Is there a complete gap above band 6 of a hexagonal lattice with plane group p31m?

An atom in the infinite continuum has H = −∇² + V with

V = 0.5 [cos x + cos y + cos(x − y)] + 0.3 [sin(2x − y) − sin(x − 2y) − sin(x + y)] − 0.2 [sin(3x − 2y) + sin(3x − y) − sin(2x − 3y) − sin(2x + y) − sin(x − 3y) − sin(x + 2y)].

The coordinates are the phases bᵢ·r of the cell's reciprocal basis, so ∇² = ∂x² + ∂x∂y + ∂y², with energies in units of ħ²b₁²/2m. Reciprocal vectors G = (h, j) have integer entries, and |G|² = h² + hj + j². Bound Δ = min E₇(k) − max E₆(k), over the whole Brillouin zone of the primitive cell.

Bounds are rounded outwards (lower ones down, upper ones up), and squared distances are rounded up. Percentages and bounds on Δ come from the printed numbers, unless marked “before rounding” or “by slope”.

Term by term V ≥ −(0.5×3 + 0.3×3 + 0.2×6) = −3.6, and subdividing the cell proves V ≥ v = −1.49. Treated as separate oscillators (uncertified), the wells give no gap above band 6, to the digits shown.

well at (in units of π) | per primitive cell | V | curvatures κ | quanta √(2κ) | lowest level
(0, 0.82) | 3 | −1.48 | 0.644, 5.30 | 1.13, 3.26 | 0.72
(2/3, 4/3) | 2 | −0.75 | 0.375, 0.375 | 0.866, 0.866 | 0.12
(0.46, 0.46) | 3 | 0.28 | 1.06, 2.78 | 1.46, 2.36 | 2.19

Symmetry and time reversal leave 1/12 of the zone, a triangle with corners Γ = (0, 0), M = (1/2, 0) and K = (1/3, 1/3), where |k|² ≤ 1/3. Plane waves up to a cutoff give upper bounds. On the rest H(k) ≥ d(G) = (|G| − |k|max)² − 1.49. If every d exceeds 2.1, subtracting Σ V|G⟩⟨G|V/(d − 2.1) over them (Schur) gives a lower matrix, whose levels below 2.1 are lower bounds at every k. Where a coarse search puts the edges, the two matrices give:

G² up to | waves | least d | E₆ at (1/3, 2/15) | E₇ at Γ
3 | 13 | (√4 − 0.577)² − 1.49 ≈ 0.5 | ≤ 1.734, no lower bound | ≤ 1.565, no lower bound
4 | 19 | (√7 − 0.577)² − 1.49 ≈ 2.8 | [1.473, 1.689] | [1.504, 1.563]
13 | 55 | (√16 − 0.577)² − 1.49 ≈ 10.2 | [1.6426, 1.6460] | [1.55262, 1.55299]
27 | 97 | (√28 − 0.577)² − 1.49 ≈ 20.7 | [1.643596, 1.643616] | [1.552768, 1.552771]

With 97 waves, the symmetry points and corners show that Δ ≤ 1.553 − 1.592 = −0.039:

k | levels for V = 0 | lower bands, roughly | E₆ | E₇
Γ | 0, 1 (×6) | −0.30, 0.46, 0.48, 0.48, 1.25 | [1.249, 1.250] | [1.552, 1.553]
M | 1/4 (×2), 3/4 (×2), 7/4 (×4) | −0.16, −0.004, 0.41, 0.84, 1.39 | [1.592, 1.593] | [1.719, 1.720]
K | 1/3 (×3), 4/3 (×3), 7/3 (×6) | −0.08, −0.08, 0.36, 1.13, 1.13 | [1.444, 1.445] | [1.982, 1.983]

In between, use that H(k) − |k|² is affine in k. Cut the domain into six cells and freeze the six lowest states of each centre. Their top Ritz value is at least E₆ and convex in k, so the corners prove E₆ ≤ 1.781:

corners | top Ritz value there
Γ, (1/4, 0), (1/6, 1/6) | 1.324, 1.418, 1.487
(1/6, 1/6), (1/3, 1/12), (1/4, 1/4) | 1.485, 1.619, 1.750
(1/4, 0), (1/3, 1/12), (1/6, 1/6) | 1.418, 1.609, 1.496
(1/4, 0), M, (1/3, 1/12) | 1.420, 1.781, 1.607
(1/4, 1/4), (1/3, 1/12), K | 1.593, 1.749, 1.453
(1/3, 1/12), M, K | 1.732, 1.646, 1.474

For E₇, cut the domain afresh, and in each cell add to the lower matrix a large multiple of the projector on the centre's six lowest states. That has rank six, so the least eigenvalue μ is still at most E₇. For any point c, μ − |k − c|² is concave in k, so its least value at the corners bounds the whole cell. With rounded entries this gives E₇ ≥ 1.496:

corners | μ there | c | squared distance to c | least difference
Γ, (1/4, 0), (1/12, 1/12) | 1.496, 1.802, 1.655 | Γ | 0, 0.063, 0.021 | 1.496
(1/12, 1/12), (1/4, 0), (1/6, 1/6) | 1.652, 1.814, 1.876 | (1/12, 1/12) | 0, 0.021, 0.021 | 1.652
(1/6, 1/6), (1/3, 1/12), (1/4, 1/4) | 1.877, 1.724, 1.582 | (1/4, 1/4) | 0.021, 0.021, 0 | 1.582
(1/4, 0), M, (1/6, 1/6) | 1.825, 1.512, 1.860 | M | 0.063, 0, 0.084 | 1.512
(1/4, 1/4), (1/3, 1/12), K | 1.741, 1.578, 1.970 | (1/3, 1/12) | 0.021, 0, 0.063 | 1.578
(1/3, 1/12), M, K | 1.592, 1.660, 1.944 | (1/3, 1/12) | 0, 0.021, 0.063 | 1.592

Conversely, E₆ ≥ 1.665807 at about (0.228, 0.228), found by the bisection below, and E₇ ≤ 1.552771 at Γ, so Δ ≤ −0.113036. The slack is the distance to that, as a share of its size. Now bisect the worst cell repeatedly, each half keeping its parent's bound if that is better. Here the corner values and distances aren't rounded. For comparison, the last column uses only that √(E + 1.49) has slope at most 1 in k, with at least as many cells.

cells | max E₆ ≤ | min E₇ ≥ | Δ ≥ | slack | time | Δ ≥, by slope
1 + 1 | 2.106 | 1.243 | −0.863 | 663% | 23 ms | −2.241
6 + 6 | 1.781 | 1.496 | −0.285 | 152% | 0.2 s | −0.984
24 + 24 | 1.723 | 1.552 | −0.171 | 51% | 0.7 s | −0.396
100 + 24 | 1.6697 | 1.5527 | −0.1170 | 3.5% | 1.3 s | −0.177
400 + 24 | 1.665836 | 1.552766 | −0.113070 | 0.030% | 3.9 s | −0.127

So −0.113070 ≤ Δ ≤ −0.113036, and the bands overlap. Before rounding, the cutoff's uncertainty in the two levels behind the upper bound makes up 51% of this interval. Discarding the cells whose bounds rule them out puts the maximum within 0.006 of (0.228, 0.228) and the minimum within 0.0012 of Γ, up to symmetry, so the overlap is indirect. The symmetry points and corners alone overestimate Δ by at least 1.552 − 1.593 + 0.113 = 0.072.

The same proof at other depths gives:

V scaled by | max E₆ | min E₇ | Δ
0.5 | [1.736, 1.737] | [1.281, 1.282] | [−0.456, −0.454]
1 | [1.665807, 1.665836] | [1.552766, 1.552771] | [−0.113070, −0.113036]
1.5 | [1.629, 1.631] | [1.628, 1.630] | [−0.003, 0.001]
2 | [1.453, 1.455] | [1.511, 1.512] | [0.056, 0.059]

The gap opens between 1 and 2 times this depth.